Dicke model of 4 + 4 qubits with a diamagnetic term and a direct dipole coupling

Qubits with Pauli matrices X, Y, Z form groups of N = 4 and 4, and Σₛ sums over group s. They couple to an untruncated mode through q = a + a† and yₛ = ΣₛXᵢ/√Nₛ. In units of a's quantum,
H = a†a + 0.75Σ₁Zᵢ + Σ₂Zᵢ + 0.25q² + 0.6qy₁ + 0.6qy₂ − 0.25y₁y₂.
Enclose the ground energy E over all spin sectors, and ⟨q²⟩.

Bounds are rounded outwards (lower ones down, upper ones up), and product states' energies are rounded up. Gaps come from the printed numbers.

With |A|² = A†A, a†a = |a − a†|²/4 + q²/4 − 1/2, so the commuting coordinates x = (q, y₁, y₂) have the potential xᵀKx/4, with K = [2, 1.2, 1.2; 1.2, 0, −0.5; 1.2, −0.5, 0]. The qubits' splittings are Δ = 1.5, 2. If each group were an oscillator (Holstein–Primakoff), the squared frequencies would be the eigenvalues of diag(1, 1.5, 2)(K + diag(0, 1.5, 2)), so z³ − 8.25z² + 15.71z + 2.94 = 0 and z ≈ −0.171, 3.45, 4.97. A negative root means that ⟨X⟩ = 0 is unstable at large N, so there is no estimate. A product state with ⟨X⟩ = 0.498, 0.412, and each mode in its best Gaussian state, gives E ≤ −6.840. Ritz's method on 775 permutation-symmetric states about ⟨X⟩ = 0 gives E ≤ −7.140, a gain of C ≈ 0.300.

From below, subtract |A|²/4 for one operator A on each mode and each qubit, as if the ground state were a Gaussian in x.
For a: A = (a − a†) + 1.14q + 0.6y₁ + 0.48y₂. Its commutator leaves (1.14 − 1)/2 = 0.07.
For a qubit of group 1: A = −icY + 1.36(X − y₁/√4) + (0.6q + 1.17y₁ − 0.27y₂)/√4. Its own X has the weight 1.36 + (1.17 − 1.36)/4 = 1.3125, so c = 1.5/1.3125 ≈ 1.1429 makes the commutator supply 0.75Z. In the sum over the group, Σ(X − y/√N)² = N − y² and its cross terms cancel, so the group costs 4(c² + 1.36²)/4 ≤ 3.156.
For a qubit of group 2: A = −icY + 1.52(X − y₂/√4) + (0.58q − 0.33y₁ + 1.41y₂)/√4. Its own X has the weight 1.52 + (1.41 − 1.52)/4 = 1.4925, so c = 2/1.4925 ≈ 1.34003, and the cost is 4(c² + 1.52²)/4 ≤ 4.107.
Let W's rows be the linear forms in x that end each A. What is left of K is
K + diag(0, 1.36², 1.52²) − WᵀW = [0.004, 0.0054, −0.003; 0.0054, 0.0118, −0.0068; −0.003, −0.0068, 0.019].
That is positive semidefinite, with the nonzero pivots 0.0040, 0.0045, 0.015, so E ≥ 0.07 − 3.156 − 4.107 = −7.193.

With more digits, and with parts of W left out:
restriction | lower bound | gap/C | time
no x in the mode's A (adiabatic) | −7.561 | 1.4 | 20 ms
W diagonal | −8.662 | 5.1 | 20 ms
no q in the qubits' A | −7.405 | 0.88 | 20 ms
no y in the mode's A | −7.420 | 0.93 | 20 ms
no restriction | −7.182 | 0.14 | 10 ms

Re-optimized squares give H + 0.05q² ≥ −7.091 and H − 0.05q² ≥ −7.307. Subtracting E ≤ −7.14 and dividing shows 0.98 ≤ ⟨q²⟩ ≤ 3.34 in the ground state, where a's vacuum has 1.

With one thing changed, and C taken afresh in each row:
change | product state's ⟨X⟩ | its energy | oscillator estimate | E | gap/C
mode–qubit couplings × 0.25 | 0, 0 | −6.79289 | −6.82465 | [−6.82433, −6.82421] | 0.0038
× 0.5 | 0, 0 | −6.79289 | −6.86939 | [−6.86784, −6.86720] | 0.0086
× 0.75 | 0, 0 | −6.7928 | −6.9691 | [−6.9590, −6.9546] | 0.027
× 1.5 | 0.91, 0.856 | −8.935 | unstable | [−9.226, −8.995] | 3.9
× 2 | 0.97, 0.949 | −13.309 | unstable | [−13.520, −13.332] | 8.2
each N × 4 | 0.498, 0.412 | −27.983 | unstable | [−28.372, −28.276] | 0.33
each N × 20 | 0.498, 0.412 | −140.746 | unstable | [−141.151, −140.963] | 0.87